# A lower bound from separate bonds, with squares for the couplings between them: one C–C π bond and one C–Cl σ bond of cis-dichloroethylene

cis-dichloroethylene (C₂H₂Cl₂, SMILES Cl/C=C\Cl, with its heavy atoms numbered from the left). Bond lengths in Å: C2–C3 1.32; C3–Cl4 1.71. We keep 4 electrons in 4 atom-centred combinations of RHF/6-31G orbitals, and freeze the other 44. They are 1 = sp(C3→Cl4), 2 = sp(Cl4→C3), 3 = p(C2), 4 = p(C3). Only the Coulomb integrals (pp|qq) and the larger exchange integrals (pq|pq) are kept, and the mean field of the others is included in h.

H = Σ h_pq E_pq + ½ Σ (pq|rs) (E_pq E_rs − δ_qr E_ps), where E_pq = a†_p↑ a_q↑ + a†_p↓ a_q↓. It is defined by these rounded integrals, in units of 10 millihartree, with h_pq = h_qp and (pq|rs) = (qp|rs) = (rs|pq). Any others are zero.
h11 = −189, h22 = −161, h33 = −128, h44 = −163, h12 = −37, h34 = −16
(11|11) = 77, (11|22) = 43, (11|33) = 31, (11|44) = 59, (22|22) = 65, (22|33) = 21, (22|44) = 33, (33|33) = 61, (33|44) = 33, (44|44) = 61
(14|14) = 6

Proved bounds are rounded outwards, the gaps between them come from the printed numbers, and a number after “at most” is rounded up. Means, estimates and other approximate numbers below are rounded one at a time, so a list of them can miss its exact total in the last digit, and one that shows as zero may just be small. The bounds and gains that are used to compare choices come from unrounded coefficients, so a proof with rounded ones can differ from them. Choices that are combined are tuned again together, so their gains do not simply add.

The aim is to bound the lowest energy E of 4 electrons from below, while solving nothing larger than two orbitals. Write E12 for E_pq with p = 1 and q = 2, n1 = E11, T12 = E12 + E21, d1 = n1 (n1 − 1)/2 for double occupation, and |X|² = X†X.

An exchange integral K = (pq|pq) contributes −½ K n_p n_q − 2K S_p·S_q + K P_pq to H, where S_p is the spin in orbital p and P_pq = (E_pq² + E_qp²)/2 moves a pair. Between fragments, count its first term as part of the Coulomb repulsion.

## Choosing the fragments

Keep together pairs of orbitals that form bonds in the Hartree–Fock state, and give each fragment the number of electrons that it has there, rounded:
A: orbitals 1 and 2, joined by h12 = −37, with two electrons
B: orbitals 3 and 4, joined by h34 = −16, with two electrons
Solving each bond in the mean field of the rest gives occupations near m = (0.9, 1.1, 1, 1). The potential that these put on each orbital from the other fragments is (87, 54, 51, 86.7). Measure each fragment's excess of electrons Q, and each bond's dipole D, from them:
QA = n1 + n2 − 2, QB = n3 + n4 − 2
DA = (n1 − n2)/2 + 0.1, DB = (n3 − n4)/2

Then, with the mean field's double counting as the constant,
H = −137.7 + HA + HB + W − 12 S1·S4 + 6 P14
HA = −102 n1 − 107 n2 + 77 d1 + 65 d2 + 43 n1 n2 − 37 T12
HB = −77 n3 − 76.3 n4 + 61 d3 + 61 d4 + 33 n3 n4 − 16 T34
W = 35.25 QA QB − 18.5 QA DB + 16.5 QB DA − 13 DA DB

## A trial state

Each bond's lowest singlet comes from a 3 × 3 matrix. With the electrons created in the order of their orbitals, up before down, the fragments' states are close to
φA = 37|20⟩ + 50|↑↓⟩ − 50|↓↑⟩ + 47|02⟩, with ⟨HA⟩ ≈ −227.86 and ⟨DA²⟩ ≈ 0.41
φB = 33|20⟩ + 50|↑↓⟩ − 50|↓↑⟩ + 32|02⟩, with ⟨HB⟩ ≈ −141.23 and ⟨DB²⟩ ≈ 0.30
From the unrounded means, their product Φ has an energy of about −506.79. Mixing in a little of what the couplings do to it, in amounts that are tuned numerically with the whole of H, gives
ψ = (1 + 0.08 DA DB) Φ
and summing exactly over its determinants shows that E ≤ −506.93.

## A first bound

Each P_pq − 2 S_p·S_q is at least −1, as its two parts act on different occupations, so the exchange contributes at least −6. W has only cross terms, and since 2xy ≥ −x² − y², it becomes a sum of squares once enough of each Q² and D² is added. What is added is subtracted from that fragment's Hamiltonian. The amounts are tuned numerically. A Q² costs nothing so long as the fragment still prefers its own number of electrons, but a D² costs its mean value, so the tuning keeps those small.

Completing squares exactly, with the last Q eliminated, confirms that
W + 41.1 QA² + 26.6 QB² + 10.4 DA² + 12.2 DB² ≥ 0.
Subtract from each fragment's Hamiltonian all the terms that were added for it to complete squares, and also μQ, with μ = −19, which changes nothing as the Q add up to zero. Its lowest levels with each number of electrons, rounded down, are then these.

| fragment | 0 | 1 | 2 | 3 | 4 |
| --- | --- | --- | --- | --- | --- |
| A | −202.51 | −204.34 | −232.25 | −219.05 | −230.51 |
| B | −144.40 | −141.31 | −145.37 | −129.61 | −121.00 |

Adding the lowest of each gives E ≥ −137.7 − 6 − 232.25 − 145.37 = −521.32.

The lower bound is at most 14.39 below the upper bound. Evaluating each nonnegative part in ψ shows where that slack lies.

| part | slack |
| --- | --- |
| the bound on the exchange | 6.00 |
| the quadratic form | 7.62 |
| fragment A, above its lowest level | 0.21 |
| fragment B, above its lowest level | 0.55 |
| rounding of the total and of the rows above | 0.01 |

## What to improve

The couplings lower the energy from Φ to ψ by only about 0.14, as they act at second order, while this bound pays for them at first order. The cure is to use squares whose large part gives zero on Φ.

With the best coefficients, better squares would gain this much (computed, not proved).

| better squares for | gain |
| --- | --- |
| the exchange | 4.31 |
| the dipoles | 8.08 |

Treat the exchange and the dipoles. Together they could gain about 13.43.

Besides rounding, two things can make a proof fall short: its tuning leaves safety margins, and it doesn't split a coupling between two fragments if either unrounded part would be under a fifth of it.

## Squares for the exchange

The spin S_p of one orbital in a bond turns the bond's singlet into its triplet. So does the anti-Hermitian spin current S_pq − S_qp, where S_pq = ½ a_p† σ a_q with σ the Pauli matrices. A combination Y of the two annihilates the singlet if, apart from its sign, the current's coefficient is the covalent amplitude divided by the sum of the ionic ones. Rounding that gives
Y1 = S1 − 0.6(S12 − S21)

For a spin S_r in another fragment, summing over components, |α Y_p + ½ τ S_r|²/α = τ S_p·S_r + α |Y_p|² + (τ²/4α) S_r², and α can grow until an excited level of p's fragment comes down to its ground state. With tuned values, and rounding up,
−12 S1·S4 + 46|Y1|² + 0.79 S4² ≥ 0

Removing a pair from orbital p, with b_p = a_p↓ a_p↑, either starts from Q > 0 in its fragment or ends at Q < −1. With brackets for the projectors on these, and e_p = 1 − n_p + d_p for an empty orbital, the squares |α b_p [Q > 0] + τ b_q|²/α + |α′ b_p† [Q < −1] + τ b_q†|²/α′ give, after rounding up,
6 P14 + 43 d1 [QA > 0] + 0.84 d4 + 80 e1 [QA < −1] + 0.45 e4 ≥ 0

## Squares for the dispersion

Give half of each product of two dipoles to each of its bonds. The terms of W with a dipole are then Σ D V, where the fields are
VA = 16.5 QB − 6.5 DB
VB = −18.5 QA − 6.5 DA
D doesn't vanish on a bond's state φ, but the anti-Hermitian current E_pq − E_qp excites φ in nearly the same way. So R = D + y (E_pq − E_qp) nearly annihilates it, when y minimizes the length of Rφ:
RA = DA − 0.42(E12 − E21), with ⟨|RA|²⟩ ≈ 0.000 in φA
RB = DB − 0.32(E34 − E43), with ⟨|RB|²⟩ ≈ 0.000 in φB
The current drops out of the cross term of the square w |R + V/2w|² = w |R|² + D V + V²/4w, because it commutes with V. That replaces D V by −V²/4w, a polarization energy, and subtracts w |R|² from the bond's Hamiltonian. So w can grow until that brings one of the bond's other levels down to φ. Tuning all the coefficients together gives w = 35.2 for A and w = 31.1 for B. What is left of W is its terms with two Q, which we call W′.

## The improved bound

Completing squares exactly, with the last Q eliminated, confirms that
W′ − VA²/140.8 − VB²/124.4 + 25 QA² + 23.7 QB² + 0.6 DA² + 0.5 DB² ≥ 0.
Subtract from each fragment's Hamiltonian all the terms that were added for it to complete squares, and also μQ, with μ = −23, which changes nothing as the Q add up to zero. Its lowest levels with each number of electrons, rounded down, are then these.

| fragment | 0 | 1 | 2 | 3 | 4 |
| --- | --- | --- | --- | --- | --- |
| A | −226.36 | −216.08 | −228.13 | −226.85 | −201.36 |
| B | −141.25 | −141.02 | −142.03 | −121.51 | −102.24 |

Adding the lowest of each gives E ≥ −137.7 − 228.13 − 142.03 = −507.86.

The lower bound is at most 0.93 below the upper bound. Evaluating each nonnegative part in ψ shows where that slack lies.

| part | slack |
| --- | --- |
| the squares for S1·S4 | 0.42 |
| the squares for P14 | 0.19 |
| the square with RA | 0.02 |
| the square with RB | 0.05 |
| the quadratic form | 0.17 |
| fragment A, above its lowest level | 0.03 |
| fragment B, above its lowest level | 0.04 |
| rounding of the total and of the rows above | 0.01 |

## Result

So −507.86 ≤ E ≤ −506.93 is proved for this Hamiltonian. The window is 0.93 wide (about 9.3 millihartree). Diagonalizing in floating point gives E ≈ −507.09, which isn't part of the proof.

# The same method for one C–C π bond and one C–Cl σ bond of cis-dichloroethylene with its C3–Cl4 bond stretched to 2.00 Å

cis-dichloroethylene (C₂H₂Cl₂, SMILES Cl/C=C\Cl, with its heavy atoms numbered from the left), with its C3–Cl4 bond stretched from 1.71 to 2.00 Å. Bond lengths in Å: C2–C3 1.32. We keep 4 electrons in 4 atom-centred combinations of RHF/6-31G orbitals, and freeze the other 44. They are 1 = sp(C3→Cl4), 2 = sp(Cl4→C3), 3 = p(C2), 4 = p(C3). Only the Coulomb integrals (pp|qq) and the larger exchange integrals (pq|pq) are kept, and the mean field of the others is included in h.

H = Σ h_pq E_pq + ½ Σ (pq|rs) (E_pq E_rs − δ_qr E_ps), where E_pq = a†_p↑ a_q↑ + a†_p↓ a_q↓. It is defined by these rounded integrals, in units of 10 millihartree, with h_pq = h_qp and (pq|rs) = (qp|rs) = (rs|pq). Any others are zero.
h11 = −174, h22 = −144, h33 = −126, h44 = −157, h12 = −23, h34 = −16
(11|11) = 72, (11|22) = 36, (11|33) = 31, (11|44) = 58, (22|22) = 59, (22|33) = 19, (22|44) = 29, (33|33) = 62, (33|44) = 33, (44|44) = 61
(14|14) = 5

The aim is to bound the lowest energy E of 4 electrons from below, while solving nothing larger than two orbitals.

## Choosing the fragments

Keep together pairs of orbitals that form bonds in the Hartree–Fock state, and give each fragment the number of electrons that it has there, rounded:
A: orbitals 1 and 2, joined by h12 = −23, with two electrons
B: orbitals 3 and 4, joined by h34 = −16, with two electrons
Solving each bond in the mean field of the rest gives occupations near m = (0.8, 1.2, 1, 1). The potential that these put on each orbital from the other fragments is (86.5, 48, 47.6, 79.2). Measure each fragment's excess of electrons Q, and each bond's dipole D, from them:
QA = n1 + n2 − 2, QB = n3 + n4 − 2
DA = (n1 − n2)/2 + 0.2, DB = (n3 − n4)/2

Then, with the mean field's double counting as the constant,
H = −126.8 + HA + HB + W − 10 S1·S4 + 5 P14
HA = −87.5 n1 − 96 n2 + 72 d1 + 59 d2 + 36 n1 n2 − 23 T12
HB = −78.4 n3 − 77.8 n4 + 62 d3 + 61 d4 + 33 n3 n4 − 16 T34
W = 33.625 QA QB − 17.25 QA DB + 19.25 QB DA − 14.5 DA DB

## A trial state

Each bond's lowest singlet comes from a 3 × 3 matrix. With the electrons created in the order of their orbitals, up before down, the fragments' states are close to
φA = 29|20⟩ + 50|↑↓⟩ − 50|↓↑⟩ + 47|02⟩, with ⟨HA⟩ ≈ −182.30 and ⟨DA²⟩ ≈ 0.35
φB = 33|20⟩ + 50|↑↓⟩ − 50|↓↑⟩ + 32|02⟩, with ⟨HB⟩ ≈ −143.98 and ⟨DB²⟩ ≈ 0.30
From the unrounded means, their product Φ has an energy of about −453.08. Mixing in a little of what the couplings do to it, in amounts that are tuned numerically with the whole of H, gives
ψ = (1 + 0.11 DA DB) Φ
and summing exactly over its determinants shows that E ≤ −453.27.

## A first bound

Each P_pq − 2 S_p·S_q is at least −1, as its two parts act on different occupations, so the exchange contributes at least −5.

Completing squares exactly, with the last Q eliminated, confirms that
W + 32.7 QA² + 27.5 QB² + 13.6 DA² + 13.6 DB² ≥ 0.
Subtract from each fragment's Hamiltonian all the terms that were added for it to complete squares, and also μQ, with μ = −19, which changes nothing as the Q add up to zero. Its lowest levels with each number of electrons, rounded down, are then these.

| fragment | 0 | 1 | 2 | 3 | 4 |
| --- | --- | --- | --- | --- | --- |
| A | −169.35 | −170.45 | −187.47 | −179.76 | −185.35 |
| B | −148.00 | −144.01 | −148.61 | −134.71 | −129.40 |

Adding the lowest of each gives E ≥ −126.8 − 5 − 187.47 − 148.61 = −467.88.

The lower bound is at most 14.61 below the upper bound.

| part | slack |
| --- | --- |
| the bound on the exchange | 5.00 |
| the quadratic form | 8.50 |
| fragment A, above its lowest level | 0.46 |
| fragment B, above its lowest level | 0.64 |
| rounding of the total and of the rows above | 0.01 |

## What to improve

The couplings lower the energy from Φ to ψ by only about 0.19, as they act at second order, while this bound pays for them at first order.

With the best coefficients, better squares would gain this much (computed, not proved).

| better squares for | gain |
| --- | --- |
| the exchange | 3.04 |
| the dipoles | 9.11 |

Treat the exchange and the dipoles. Together they could gain about 13.29.

## Squares for the exchange

The spin S_p of one orbital in a bond turns the bond's singlet into its triplet. So does the anti-Hermitian spin current S_pq − S_qp, where S_pq = ½ a_p† σ a_q with σ the Pauli matrices. A combination Y of the two annihilates the singlet if, apart from its sign, the current's coefficient is the covalent amplitude divided by the sum of the ionic ones. Rounding that gives
Y1 = S1 − 0.66(S12 − S21)
Y4 = S4 + 0.77(S34 − S43)

With tuned values, and rounding up,
−8 S1·S4 + 21|Y1|² + 0.77 S4² ≥ 0
−2 S1·S4 + 6|Y4|² + 0.17 S1² ≥ 0

Removing a pair from orbital p, with b_p = a_p↓ a_p↑, either starts from Q > 0 in its fragment or ends at Q < −1. With brackets for the projectors on these, and e_p = 1 − n_p + d_p for an empty orbital, the squares |α b_p [Q > 0] + τ b_q|²/α + |α′ b_p† [Q < −1] + τ b_q†|²/α′ give
3 P14 + 22 d1 [QA > 0] + 0.41 d4 + 29 e1 [QA < −1] + 0.32 e4 ≥ 0
2 P14 + 23 d4 [QB > 0] + 0.18 d1 + 12 e4 [QB < −1] + 0.34 e1 ≥ 0

## Squares for the dispersion

The terms of W with a dipole are then Σ D V, where the fields are
VA = 19.25 QB − 7.25 DB
VB = −17.25 QA − 7.25 DA
D doesn't vanish on a bond's state φ, but the anti-Hermitian current E_pq − E_qp excites φ in nearly the same way. So R = D + y (E_pq − E_qp) nearly annihilates it, when y minimizes the length of Rφ:
RA = DA − 0.37(E12 − E21), with ⟨|RA|²⟩ ≈ 0.003 in φA
RB = DB − 0.32(E34 − E43), with ⟨|RB|²⟩ ≈ 0.000 in φB
Tuning all the coefficients together gives w = 28.1 for A and w = 32.8 for B.

## The improved bound

Completing squares exactly, with the last Q eliminated, confirms that
W′ − VA²/112.4 − VB²/131.2 + 26.3 QA² + 21.4 QB² + 0.7 DA² + 0.8 DB² ≥ 0.
Subtract from each fragment's Hamiltonian all the terms that were added for it to complete squares, and also μQ, with μ = −23, which changes nothing as the Q add up to zero. Its lowest levels with each number of electrons, rounded down, are then these.

| fragment | 0 | 1 | 2 | 3 | 4 |
| --- | --- | --- | --- | --- | --- |
| A | −181.70 | −177.76 | −182.89 | −182.02 | −174.54 |
| B | −143.92 | −142.54 | −144.78 | −143.46 | −120.41 |

Adding the lowest of each gives E ≥ −126.8 − 182.89 − 144.78 = −454.47.

The lower bound is at most 1.20 below the upper bound.

| part | slack |
| --- | --- |
| the squares for S1·S4 | 0.49 |
| the squares for P14 | 0.22 |
| the square with RA | 0.12 |
| the square with RB | 0.04 |
| the quadratic form | 0.20 |
| fragment A, above its lowest level | 0.08 |
| fragment B, above its lowest level | 0.05 |

## Result

So −454.47 ≤ E ≤ −453.27 is proved for this Hamiltonian. The window is 1.20 wide (about 12 millihartree). Diagonalizing in floating point gives E ≈ −453.43, which isn't part of the proof.

# The same method for one C–C π bond and one C–Cl σ bond of cis-dichloroethylene with its C3–Cl4 bond stretched to 2.40 Å

cis-dichloroethylene (C₂H₂Cl₂, SMILES Cl/C=C\Cl, with its heavy atoms numbered from the left), with its C3–Cl4 bond stretched from 1.71 to 2.40 Å. Bond lengths in Å: C2–C3 1.33. We keep 4 electrons in 4 atom-centred combinations of RHF/6-31G orbitals, and freeze the other 44. They are 1 = sp(C3→Cl4), 2 = p(Cl4→C3), 3 = pz(C2), 4 = pz(C3). Only the Coulomb integrals (pp|qq) and the larger exchange integrals (pq|pq) are kept, and the mean field of the others is included in h.

H = Σ h_pq E_pq + ½ Σ (pq|rs) (E_pq E_rs − δ_qr E_ps), where E_pq = a†_p↑ a_q↑ + a†_p↓ a_q↓. It is defined by these rounded integrals, in units of 10 millihartree, with h_pq = h_qp and (pq|rs) = (qp|rs) = (rs|pq). Any others are zero.
h11 = −159, h22 = −127, h33 = −123, h44 = −149, h12 = −14, h34 = −15
(11|11) = 67, (11|22) = 29, (11|33) = 31, (11|44) = 56, (22|22) = 54, (22|33) = 17, (22|44) = 24, (33|33) = 62, (33|44) = 33, (44|44) = 61
(14|14) = 4

The aim is to bound the lowest energy E of 4 electrons from below, while solving nothing larger than two orbitals.

## Choosing the fragments

Keep together pairs of orbitals that form bonds in the Hartree–Fock state, and give each fragment the number of electrons that it has there, rounded:
A: orbitals 1 and 2, joined by h12 = −14, with two electrons
B: orbitals 3 and 4, joined by h34 = −15, with two electrons
Solving each bond in the mean field of the rest gives occupations near m = (0.8, 1.2, 1, 1). The potential that these put on each orbital from the other fragments is (85, 41, 45.2, 72). Measure each fragment's excess of electrons Q, and each bond's dipole D, from them:
QA = n1 + n2 − 2, QB = n3 + n4 − 2
DA = (n1 − n2)/2 + 0.2, DB = (n3 − n4)/2

Then, with the mean field's double counting as the constant,
H = −117.2 + HA + HB + W − 8 S1·S4 + 4 P14
HA = −74 n1 − 86 n2 + 67 d1 + 54 d2 + 29 n1 n2 − 14 T12
HB = −77.8 n3 − 77 n4 + 62 d3 + 61 d4 + 33 n3 n4 − 15 T34
W = 31.5 QA QB − 15 QA DB + 22 QB DA − 16 DA DB

## A trial state

Each bond's lowest singlet comes from a 3 × 3 matrix. With the electrons created in the order of their orbitals, up before down, the fragments' states are close to
φA = 21|20⟩ + 50|↑↓⟩ − 50|↓↑⟩ + 45|02⟩, with ⟨HA⟩ ≈ −149.27 and ⟨DA²⟩ ≈ 0.29
φB = 32|20⟩ + 50|↑↓⟩ − 50|↓↑⟩ + 32|02⟩, with ⟨HB⟩ ≈ −140.76 and ⟨DB²⟩ ≈ 0.29
From the unrounded means, their product Φ has an energy of about −407.23. Mixing in a little of what the couplings do to it, in amounts that are tuned numerically with the whole of H, gives
ψ = (1 + 0.14 DA DB) Φ
and summing exactly over its determinants shows that E ≤ −407.45.

## A first bound

Each P_pq − 2 S_p·S_q is at least −1, as its two parts act on different occupations, so the exchange contributes at least −4.

Completing squares exactly, with the last Q eliminated, confirms that
W + 26.2 QA² + 27.3 QB² + 17.5 DA² + 14.3 DB² ≥ 0.
Subtract from each fragment's Hamiltonian all the terms that were added for it to complete squares, and also μQ, with μ = −17, which changes nothing as the Q add up to zero. Its lowest levels with each number of electrons, rounded down, are then these.

| fragment | 0 | 1 | 2 | 3 | 4 |
| --- | --- | --- | --- | --- | --- |
| A | −139.50 | −142.50 | −154.96 | −152.42 | −154.50 |
| B | −143.20 | −140.29 | −145.53 | −133.58 | −129.80 |

Adding the lowest of each gives E ≥ −117.2 − 4 − 154.96 − 145.53 = −421.69.

The lower bound is at most 14.24 below the upper bound.

| part | slack |
| --- | --- |
| the bound on the exchange | 4.00 |
| the quadratic form | 8.81 |
| fragment A, above its lowest level | 0.75 |
| fragment B, above its lowest level | 0.68 |

## What to improve

The couplings lower the energy from Φ to ψ by only about 0.22, as they act at second order, while this bound pays for them at first order.

With the best coefficients, better squares would gain this much (computed, not proved).

| better squares for | gain |
| --- | --- |
| the exchange | 2.00 |
| the dipoles | 9.30 |

Treat the exchange and the dipoles. Together they could gain about 12.38.

## Squares for the exchange

The spin S_p of one orbital in a bond turns the bond's singlet into its triplet. So does the anti-Hermitian spin current S_pq − S_qp, where S_pq = ½ a_p† σ a_q with σ the Pauli matrices. A combination Y of the two annihilates the singlet if, apart from its sign, the current's coefficient is the covalent amplitude divided by the sum of the ionic ones. Rounding that gives
Y1 = S1 − 0.76(S12 − S21)
Y4 = S4 + 0.78(S34 − S43)

With tuned values, and rounding up,
−5 S1·S4 + 8.9|Y1|² + 0.71 S4² ≥ 0
−3 S1·S4 + 5.9|Y4|² + 0.39 S1² ≥ 0

Removing a pair from orbital p, with b_p = a_p↓ a_p↑, either starts from Q > 0 in its fragment or ends at Q < −1. With brackets for the projectors on these, and e_p = 1 − n_p + d_p for an empty orbital, the squares |α b_p [Q > 0] + τ b_q|²/α + |α′ b_p† [Q < −1] + τ b_q†|²/α′ give
4 P14 + 19 d1 [QA > 0] + 0.85 d4 + 32 e1 [QA < −1] + 0.5 e4 ≥ 0

## Squares for the dispersion

The terms of W with a dipole are then Σ D V, where the fields are
VA = 22 QB − 8 DB
VB = −15 QA − 8 DA
D doesn't vanish on a bond's state φ, but the anti-Hermitian current E_pq − E_qp excites φ in nearly the same way. So R = D + y (E_pq − E_qp) nearly annihilates it, when y minimizes the length of Rφ:
RA = DA − 0.31(E12 − E21), with ⟨|RA|²⟩ ≈ 0.010 in φA
RB = DB − 0.32(E34 − E43), with ⟨|RB|²⟩ ≈ 0.000 in φB
Tuning all the coefficients together gives w = 24.8 for A and w = 31.5 for B.

## The improved bound

Completing squares exactly, with the last Q eliminated, confirms that
W′ − VA²/99.2 − VB²/126 + 19.1 QA² + 25.3 QB² + DA² + 1.5 DB² ≥ 0.
Subtract from each fragment's Hamiltonian all the terms that were added for it to complete squares, and also μQ, with μ = −19, which changes nothing as the Q add up to zero. Its lowest levels with each number of electrons, rounded down, are then these.

| fragment | 0 | 1 | 2 | 3 | 4 |
| --- | --- | --- | --- | --- | --- |
| A | −147.44 | −138.23 | −150.18 | −150.12 | −141.44 |
| B | −139.70 | −140.95 | −141.80 | −130.52 | −118.65 |

Adding the lowest of each gives E ≥ −117.2 − 150.18 − 141.8 = −409.18.

The lower bound is at most 1.73 below the upper bound.

| part | slack |
| --- | --- |
| the squares for S1·S4 | 0.58 |
| the squares for P14 | 0.20 |
| the square with RA | 0.29 |
| the square with RB | 0.03 |
| the quadratic form | 0.39 |
| fragment A, above its lowest level | 0.20 |
| fragment B, above its lowest level | 0.03 |
| rounding of the total and of the rows above | 0.01 |

## Result

So −409.18 ≤ E ≤ −407.45 is proved for this Hamiltonian. The window is 1.73 wide (about 17 millihartree). Diagonalizing in floating point gives E ≈ −407.62, which isn't part of the proof.